Width of the second band of the optical superlattice 2 cos 6x − 2.5 cos 10x

An atom on the infinite line has H = −d²/dx² + V with V = 2 cos 6x − 2.5 cos 10x, of period π, in recoil units. Bound the width of band 2, counting the lowest as 1.

Bounds are rounded outwards (lower ones down, upper ones up). Percentages, and bounds on the width for this V, come from the printed numbers.

V is even, so by Floquet theory gap n lies between the levels aₙ and bₙ that grow out of cos nx and sin nx. Band 2 runs from max(a₁, b₁) to min(a₂, b₂), and bounding all four as below shows that these are b₁ and b₂. Subdividing the period proves V ≥ v = −4.2, against −4.5 from the amplitudes alone.

b₁ is the lowest level among sin x, sin 3x, sin 5x, …, where
V sin x = −sin 5x + sin 7x + 1.25 sin 9x − 1.25 sin 11x
V sin 3x = −sin 3x + 1.25 sin 7x + sin 9x − 1.25 sin 13x
V sin 5x = −sin x + 1.25 sin 5x + sin 11x − 1.25 sin 15x
Twice the mean of f(H − E)g, for f and g up to sin 5x, is the matrix

  [1 − E, 0, −1]
  [0, 8 − E, 0]
  [−1, 0, 26.25 − E]

At E = 0.97 its pivots in Gaussian elimination (exact in sign) are 0.0300, 7.03 and −8.05. As one is negative, min–max gives b₁ < 0.97. On the omitted waves H − E ≥ q² + v − E, where q ≥ 7 is the wave number. So the Schur complement is at least the matrix minus Σ uuᵀ/(q² + v − E), with u each wave's column of couplings. For the lower bound take E = 0.9:

omitted | u | denominator
sin 7x | (1, 1.25, 0) | 49 − 4.2 − 0.9 = 43.9
sin 9x | (1.25, 1, 0) | 81 − 4.2 − 0.9 = 75.9
sin 11x | (−1.25, 0, 1) | 121 − 4.2 − 0.9 = 115.9
sin 13x | (0, −1.25, 0) | 169 − 4.2 − 0.9 = 163.9
sin 15x | (0, 0, −1.25) | 225 − 4.2 − 0.9 = 219.9

The entries that change are
(1, 1): 0.1 − 1/43.9 − 1.5625/75.9 − 1.5625/115.9 ≈ 0.043153
(1, 2): 0 − 1.25/43.9 − 1.25/75.9 ≈ −0.044943
(1, 3): −1 + 1.25/115.9 ≈ −0.989215
(2, 2): 7.1 − 1.5625/43.9 − 1/75.9 − 1.5625/163.9 ≈ 7.041699
(3, 3): 25.35 − 1/115.9 − 1.5625/219.9 ≈ 25.334266

The pivots become 0.0432, 6.99 and 2.51. As none is negative, b₁ ≥ 0.9.

b₂ is the lowest level among sin 2x, sin 4x, sin 6x, …, where
V sin 2x = −sin 4x + 2.25 sin 8x − 1.25 sin 12x
V sin 4x = −sin 2x + 1.25 sin 6x + sin 10x − 1.25 sin 14x
V sin 6x = 1.25 sin 4x + sin 12x − 1.25 sin 16x
Up to sin 6x the matrix is

  [4 − E, −1, 0]
  [−1, 16 − E, 1.25]
  [0, 1.25, 36 − E]

At E = 3.92 its pivots are 0.0800, −0.420 and 35.8. As one is negative, b₂ < 3.92. For the lower bound take E = 3.81:

omitted | u | denominator
sin 8x | (2.25, 0, 0) | 64 − 4.2 − 3.81 = 55.99
sin 10x | (0, 1, 0) | 100 − 4.2 − 3.81 = 91.99
sin 12x | (−1.25, 0, 1) | 144 − 4.2 − 3.81 = 135.99
sin 14x | (0, −1.25, 0) | 196 − 4.2 − 3.81 = 187.99
sin 16x | (0, 0, −1.25) | 256 − 4.2 − 3.81 = 247.99

The entries that change are
(1, 1): 0.19 − 5.0625/55.99 − 1.5625/135.99 ≈ 0.08809
(1, 3): 0 + 1.25/135.99 ≈ 0.00919
(2, 2): 12.19 − 1/91.99 − 1.5625/187.99 ≈ 12.17082
(3, 3): 32.19 − 1/135.99 − 1.5625/247.99 ≈ 32.17635

The pivots become 0.0881, 0.819 and 29.9. As none is negative, b₂ ≥ 3.81.

So 2.84 ≤ b₂ − b₁ ≤ 3.02. With other numbers of waves in each sector:

waves | b₁ | b₂ | uncertainty/width | time
1 | [0.89, 1.01] | [3.77, 4.01] | 12% | 2 ms
2 | [0.89, 1.01] | [3.81, 3.92] | 7.9% | 3 ms
3 | [0.904, 0.961] | [3.81, 3.92] | 5.7% | 2 ms
4 | [0.906, 0.940] | [3.821, 3.834] | 1.6% | 2 ms
5 | [0.907, 0.920] | [3.821, 3.834] | 0.89% | 2 ms
6 | [0.907756, 0.907787] | [3.82203, 3.82216] | 0.0055% | 2 ms
7 | [0.907756, 0.907782] | [3.822040, 3.822051] | 0.0013% | 2 ms
8 | [0.9077567, 0.9077628] | [3.822040, 3.822051] | 0.00059% | 3 ms

The width therefore lies in [2.9142772, 2.9142943], about 97% of the free value 4 − 1.

A band's Wannier function is centred on x = 0 if its two edges have the same parity, and on π/2 otherwise (Kohn, Zak). Certified with up to 24 waves, and rounded outwards:

band | bottom | top | centre
1 | a₀ ≥ −0.0870 | a₁ ≤ 0.9018 | 0
2 | b₁ ≥ 0.9077 | b₂ ≤ 3.8221 | 0
3 | a₂ ≥ 3.9046 | b₃ ≤ 7.9384 | π/2
4 | a₃ ≥ 9.9368 | b₄ ≤ 15.9841 | π/2

Changing one amplitude:

amplitude of cos 10x | width of band 2
2.5 | [2.91, 2.92]
0 | [2.96, 2.97]
−1.25 | [2.93, 2.94]
−2.5 | [2.91, 2.92]
−5 | [2.85, 2.86]
−7.5 | [2.79, 2.80]